TE gap above band 2 of a rectangular photonic crystal of round holes, with plane group pm

Light in the plane of an infinite crystal obeys −∇·(∇H/ε) = (2πν)² H, for the field perpendicular to the plane, where ν is 1 over the vacuum wavelength. The cell is spanned by perpendicular vectors of lengths 1 and 1.25. With centres in fractional coordinates, ε = 1 in a disc of radius 0.38 centred at (1/2, 1/2); ε = 1 in a disc of radius 0.3 centred at (0, 0.05); and ε = 12 elsewhere. Bound max ν₂(k) and min ν₃(k) over the Brillouin zone.

Bounds, including that on |k|, are rounded outwards (lower ones down, upper ones up). So are the percentages that bound gap/midgap, which come from the printed bounds on ν.

Wave vectors are listed in the reciprocal basis, so exp(2πi G·r) is periodic for integers G = (h, j), and |G|² = h² + 0.64j². The discs fill f = π×0.38²/1.25 ≈ 0.36292 and π×0.3²/1.25 ≈ 0.2262 of the cell. So 1/ε has mean 0.6234 and Fourier coefficients (11/12) × Σ f F S, where F = 2J₁(x)/x at x = 2π|G| × radius, and S is the mean of exp(−2πi G·r) over the centres. These are the first few, with each entry calculated from unrounded values:

G | G² | x | F | S | coefficient
(0, 1) | 0.64 | 1.91, 1.51 | 0.608, 0.741 | −1, 0.951 − 0.309i | −0.0561 − 0.0475i
(1, 0) | 1 | 2.39, 1.88 | 0.438, 0.617 | −1, 1 | −0.0178
(1, 1) | 1.64 | 3.06, 2.41 | 0.208, 0.428 | 1, 0.951 − 0.309i | 0.1535 − 0.0275i
(0, 2) | 2.56 | 3.82, 3.02 | 0.002, 0.221 | 1, 0.809 − 0.588i | 0.0379 − 0.0269i
(1, 2) | 3.56 | 4.50, 3.56 | −0.103, 0.064 | −1, 0.809 − 0.588i | 0.0450 − 0.0078i
(2, 0) | 4 | 4.78, 3.77 | −0.123, 0.013 | 1, 1 | −0.0382
(2, 1) | 4.64 | 5.14, 4.06 | −0.132, −0.044 | −1, 0.951 − 0.309i | 0.0354 + 0.0028i

Write [g] for a function's matrix in the kept plane waves. Ritz's method, with [1/ε], gives upper bounds. By Cauchy–Schwarz, multiplication by a positive g is at least the operator that is [1/g]⁻¹ on those waves and 0 on the rest. Apply that to g = 1/ε − 1/c, with a constant c > 12. The omitted waves then decouple and see ε = c. So replacing [1/ε] by 1/c + [1/g]⁻¹ gives lower bounds, so long as each omitted wave has |k + G|² ≥ cν².

For example, at k = (0, 1/2) keep the two waves with |k + G|² = 0.16, the next having 1.16. The better standing wave puts 0.5891 − 0.0802 of its squared gradient in the discs, so ν₁² ≤ 0.16×(0.5089/1 + 0.4911/12), or ν₁ ≤ 0.297. For ν = 0.15, c ≈ 51.56, and the replacement's smaller eigenvalue is 1/c + 1/(0.5089×1.0198 + 0.4911×15.640) ≈ 0.1413, at least ν²/|k|² ≈ 0.1406. So ν₁ ≥ 0.15 there.

Symmetry and time reversal leave 1/4 of the zone, a quadrilateral with corners Γ = (0, 0), Y = (0, 1/2), X = (1/2, 0) and S = (1/2, 1/2). There |k| ≤ 0.641, so c = (least omitted |G| − 0.641)²/0.48², rounded down, serves up to ν = 0.48. The usual inverse rule, [ε]⁻¹, is the limit c → ∞, which has no such guarantee. Where a coarse search puts the edges:

waves | next G² | c | ν₂ at Γ | ν₃ at S | ν₃ by the inverse rule | time
21 | 5.76 | 13.4 | [0.277, 0.527] | [0.306, 0.524] | 0.380 | 9 ms
59 | 16 | 48.9 | [0.332, 0.437] | [0.379, 0.453] | 0.386 | 16 ms
199 | 51.56 | 185 | [0.339, 0.391] | [0.387, 0.420] | 0.388 | 0.2 s
603 | 153 | 597 | [0.340, 0.361] | [0.389, 0.407] | 0.389 | 3.1 s

With 603 waves, the symmetry points and corners have:

k | vacuum ν² | ν₂ | ν₃
Γ | 0, 16/25 (×2) | [0.340, 0.361] | [0.448, 0.470]
Y | 4/25 (×2), 29/25 (×4) | [0.226, 0.242] | [0.451, 0.472]
X | 1/4 (×2), 0.89 (×4) | [0.252, 0.266] | [0.427, 0.446]
S | 0.41 (×4) | [0.262, 0.278] | [0.389, 0.407]

The quadratic form is convex in k. So on a triangle, the top Ritz value in the centre's two lowest states is greatest at a corner, and bounds ν₂ from above. Five triangles give ν₂ ≤ 0.422:

corners | its ν there
Γ, Y, (1/4, 1/4) | 0.422, 0.289, 0.343
Γ, (1/4, 0), (1/4, 1/4) | 0.402, 0.368, 0.350
(1/4, 0), X, (1/4, 1/4) | 0.361, 0.314, 0.365
(1/4, 1/4), Y, S | 0.332, 0.307, 0.354
(1/4, 1/4), X, S | 0.359, 0.335, 0.338

For ν₃, take the lower-bound form, replace it by its tangent in k at the centre, and add a large penalty, of rank two, on its own two lowest states there. The least eigenvalue is then at most ν₃², and concave in k, so it's least at a corner. Five triangles give ν₃ ≥ 0.361:

corners | its ν there
Γ, Y, (1/4, 1/4) | 0.434, 0.440, 0.406
Γ, X, (1/4, 1/4) | 0.429, 0.391, 0.414
(1/4, 1/4), Y, (1/4, 1/2) | 0.408, 0.444, 0.417
(1/4, 1/4), (1/4, 1/2), S | 0.414, 0.416, 0.367
(1/4, 1/4), X, S | 0.400, 0.414, 0.361

Now bisect the worst cell repeatedly, each half keeping its parent's bound if that is better.

triangles | max ν₂ ≤ | min ν₃ ≥ | gap/midgap ≥ | time
2 + 2 | 0.505 | 0.297 | not proved | 3.2 s
5 + 5 | 0.422 | 0.361 | not proved | 10 s
20 + 20 | 0.364 | 0.388 | 6.3% | 42 s
80 + 20 | 0.361 | 0.388 | 7.2% | 69 s

So 0.361 < ν < 0.388 has no TE mode. Conversely ν₂ ≥ 0.340 at Γ and ν₃ ≤ 0.407 at S, which encloses both edges and limits the ratio to 18.0%. Before rounding, the cutoff's uncertainty in those two levels makes up nearly all of the enclosures' combined width. Those two Ritz states hold 78% and 68% of their electric energy where ε = 12.

With 293 waves and other sizes:

radius | max ν₂ | min ν₃
0.335, 0.255 | [0.288, 0.303] | [0.326, 0.346]
0.365, 0.285 | [0.317, 0.341] | [0.365, 0.389]
0.395, 0.315 | [0.369, 0.429] | [0.413, 0.443]